Testing seven moments of four fermion modes

The c are fermion operators, and n = c†c. Does any state have these means?
  (a) ⟨n₁⟩ = 0.9, ⟨n₄⟩ = 0.9, ⟨n₁n₂⟩ = 0.05, ⟨n₁n₃⟩ = 0.05, ⟨n₂n₃⟩ = 0, ⟨c†₁c₄⟩ = 0.1, ⟨c†₁c†₄c₃c₂⟩ = 0
  (b) ⟨n₁⟩ = 0.42, ⟨n₄⟩ = 0.52, ⟨n₁n₂⟩ = 0.36, ⟨n₁n₃⟩ = 0.16, ⟨n₂n₃⟩ = 0.36, ⟨c†₁c₄⟩ = −0.4, ⟨c†₁c†₄c₃c₂⟩ = 0.2
  (c) ⟨n₁⟩ = 0.74, ⟨n₄⟩ = 0.3, ⟨n₁n₂⟩ = 0.04, ⟨n₁n₃⟩ = 0.56, ⟨n₂n₃⟩ = 0, ⟨c†₁c₄⟩ = −0.24, ⟨c†₁c†₄c₃c₂⟩ = 0.3
  (d) ⟨n₁⟩ = 0.6, ⟨n₄⟩ = 0.22, ⟨n₁n₂⟩ = 0.24, ⟨n₁n₃⟩ = 0.2, ⟨n₂n₃⟩ = 0.44, ⟨c†₁c₄⟩ = 0.28, ⟨c†₁c†₄c₃c₂⟩ = 0.42

(a) For A = x₁·n₁c₄ + x₂·c†₁c₃c₂ + x₃·n₄c₁ with real x, every state has ⟨A†A + AA†⟩ = xᵀMx ≥ 0 (the T2 condition). Here Mᵢⱼ is the real part of ⟨Oᵢ†Oⱼ + OⱼOᵢ†⟩, for the operators O in A. The given means are real, so the adjoint of each operator has the same mean:
  M₁₁ = ⟨n₁⟩; M₁₂ = −⟨c†₁c†₄c₃c₂⟩; M₁₃ = −⟨c†₁c₄⟩
  M₂₂ = ⟨n₁⟩ − ⟨n₁n₂⟩ − ⟨n₁n₃⟩ + ⟨n₂n₃⟩; M₂₃ = 0
  M₃₃ = ⟨n₄⟩
With the given numbers, M = [[0.9, 0, −0.1], [0, 0.8, 0], [−0.1, 0, 0.9]]. No principal 2 × 2 minor is negative. Completing squares,
  10xᵀMx = 8x₂² + (1/9)(9x₁ − x₃)² + (80/9)x₃².

No square has a negative coefficient, which proves nothing by itself. But the means are those of |1100⟩ − |1010⟩ + 4|1001⟩ − |0101⟩ + |0011⟩ (created in the order of the modes), of squared norm 20.

(b) With the given numbers, M = [[0.42, −0.2, 0.4], [−0.2, 0.26, 0], [0.4, 0, 0.52]]. Completing squares,
  50xᵀMx = (1/13)(−10x₁ + 13x₂)² + (2/13)(10x₁ + 13x₃)² − (27/13)x₁².

The squared forms are independent, so a negative coefficient makes xᵀMx negative for some x, and no state has these means. For example, A = 3n₁c₄ − 2n₄c₁ + 2c†₁c₃c₂ demands 13⟨n₁⟩ + 4⟨n₄⟩ + 12⟨c†₁c₄⟩ − 4⟨n₁n₂⟩ − 4⟨n₁n₃⟩ + 4⟨n₂n₃⟩ − 12⟨c†₁c†₄c₃c₂⟩ ≥ 0, but 13·0.42 + 4·0.52 + 12·(−0.4) − 4·0.36 − 4·0.16 + 4·0.36 − 12·0.2 = −0.3.

(c) With the given numbers, M = [[0.74, −0.3, 0.24], [−0.3, 0.14, 0], [0.24, 0, 0.3]]. Completing squares,
  50xᵀMx = (3/5)(4x₁ + 5x₃)² + (1/7)(−15x₁ + 7x₂)² − (166/35)x₁².

No state has these means: A = n₁c₄ − n₄c₁ + 2c†₁c₃c₂ demands 5⟨n₁⟩ + ⟨n₄⟩ + 2⟨c†₁c₄⟩ − 4⟨n₁n₂⟩ − 4⟨n₁n₃⟩ + 4⟨n₂n₃⟩ − 4⟨c†₁c†₄c₃c₂⟩ ≥ 0, but 5·0.74 + 0.3 + 2·(−0.24) − 4·0.04 − 4·0.56 − 4·0.3 = −0.08.

(d) With the given numbers, M = [[0.6, −0.42, −0.28], [−0.42, 0.6, 0], [−0.28, 0, 0.22]]. Completing squares,
  50xᵀMx = (3/10)(−7x₁ + 10x₂)² + (1/11)(−14x₁ + 11x₃)² − (277/110)x₁².

No state has these means: A = 2n₁c₄ + 2n₄c₁ + c†₁c₃c₂ demands 5⟨n₁⟩ + 4⟨n₄⟩ − 8⟨c†₁c₄⟩ − ⟨n₁n₂⟩ − ⟨n₁n₃⟩ + ⟨n₂n₃⟩ − 4⟨c†₁c†₄c₃c₂⟩ ≥ 0, but 5·0.6 + 4·0.22 − 8·0.28 − 0.24 − 0.2 + 0.44 − 4·0.42 = −0.04.